Seven quantum particles joined as a network of 10 bonds: bounds from springs

Seven distinguishable particles of mass 1 move in the two-dimensional continuum at zero total momentum. They are bonded along 13, 16, 23, 26, 34, 35, 37, 47, 56, 67, and H = Σpᵢ²/2mᵢ + Σ_bonds v(r), with ħ = 1. Bound the ground-state energy E for v = ln r and v = r⁴.

Bounds are rounded outwards (lower ones down, upper ones up), and the constants in their formulas in the safe direction. Percentages come from the printed numbers.

If the kinetic energy is at least Σap², with each p conjugate to its bond, then E is at least the sum of the lowest levels e(a) of ap² + v. The naive split divides each particle's 1/2m equally among its bonds. Any springs kr²/2 on the bonds give a split that wastes nothing: if their ground state has ⟨r²⟩ = D on a bond, then a = kD²/2 and p = Σₗ⟨rₗ·r⟩pₗ/⟨r²⟩ (optimized Hall–Post). In the tables D, a and e are rounded down in turn, and sums count each bond of a row. For k = 1 the normal modes' z = ω² solve (z − 2)²(z⁴ − 16z³ + 89z² − 200z + 147) = 0, and are 1.44, 2, 2, 3.32, 4.68, 6.56, so Σω = ΣD ≈ 10.58.
bonds | naive a | D | a
13, 23, 35 | 1/4 + 1/10 = 7/20 | 1.06442 | 0.56649
16, 26, 56 | 1/4 + 1/8 = 3/8 | 1.08281 | 0.58623
34 | 1/10 + 1/4 = 7/20 | 1.05759 | 0.55924
37 | 1/10 + 1/6 = 4/15 | 0.95070 | 0.45191
47 | 1/4 + 1/6 = 5/12 | 1.09928 | 0.60420
67 | 1/8 + 1/6 = 7/24 | 1.02645 | 0.52679

For v = ln r, scaling gives e(a) ≥ 0.526508 + (ln a)/2. The best springs obey k ∝ 1/D, solved by iteration (0.06 s) and rounded.
bond | naive e | e at k = 1 | tuned k | D | a | e
13 (×3) | 0.0015 | 0.24236 | 0.86 | 1.14683 | 0.56554 | 0.24152
16 (×3) | 0.0360 | 0.25948 | 0.84 | 1.17435 | 0.57922 | 0.25347
34 | 0.0015 | 0.23591 | 0.87 | 1.13242 | 0.55783 | 0.23465
37 | −0.1344 | 0.12937 | 1 | 0.98678 | 0.48686 | 0.16661
47 | 0.0887 | 0.27458 | 0.83 | 1.18448 | 0.58224 | 0.25607
67 | −0.0896 | 0.20603 | 0.91 | 1.08213 | 0.53280 | 0.21170
Summing over bonds gives E ≥ −0.0213 (naive), 2.35141 (k = 1) and 2.35400 (tuned k). Parabolas α + 1.03 kr²/2 that touch v lie above it, so envelope theory gives Σα + Σω ≤ −4.4500 + 9.8581 × √1.03, and E ≤ 5.5549. A Gaussian with variances sD has ⟨H⟩ ≤ 2.4646/s + 5 ln s + 1.2059, so E ≤ 2.6689 at s = 0.493. Write it as exp(−ρ²/4s). Any function of this hyperradius ρ sees at most −0.82154∇² + 10 ln ρ − 10.790 in 12 dimensions, the operator that reproduces those terms, so E ≤ 2.6014.
Thus 2.35400 ≤ E ≤ 2.6014. Relative to ⟨T⟩ = 5, the three splits fall short by 52%, 5.0% and 4.9%, and the envelope misses by 59%. Tuning the springs closes 1% of the gap left at k = 1.

For v = r⁴, scaling gives e(a) ≥ 2.34482 a^(2/3). The best springs obey k ∝ D, solved by iteration (0.06 s) and rounded.
bond | naive e | e at k = 1 | tuned k | D | a | e
13 (×3) | 1.164 | 1.60535 | 0.97 | 1.08132 | 0.56708 | 1.60646
16 (×3) | 1.219 | 1.64243 | 0.98 | 1.09655 | 0.58918 | 1.64794
34 | 1.164 | 1.59162 | 0.97 | 1.07489 | 0.56036 | 1.59375
37 | 0.971 | 1.38084 | 0.89 | 0.98362 | 0.43054 | 1.33696
47 | 1.308 | 1.67583 | 1 | 1.11151 | 0.61772 | 1.70073
67 | 1.031 | 1.52944 | 0.95 | 1.05212 | 0.52580 | 1.52753
Summing over bonds gives E ≥ 11.623 (naive), 15.92107 (k = 1) and 15.92217 (tuned k). Parabolas α + 2.71 kr²/2 that touch v lie below it, so envelope theory gives Σα + Σω ≥ −4.287 + 10.399 × √2.71, and E ≥ 12.831. A Gaussian with variances sD has ⟨H⟩ ≤ 2.6000/s + 92.644 s², so E ≤ 16.170 at s = 0.241. Functions of its hyperradius see at most −0.86667∇² + 0.55146 ρ⁴ in 12 dimensions, so E ≤ 16.094.
Thus 15.92217 ≤ E ≤ 16.094. Relative to the best upper bound, the three splits fall short by 28%, 1.1% and 1.1%, and the envelope misses by 20%. Tuning the springs closes under 1% of the gap left at k = 1.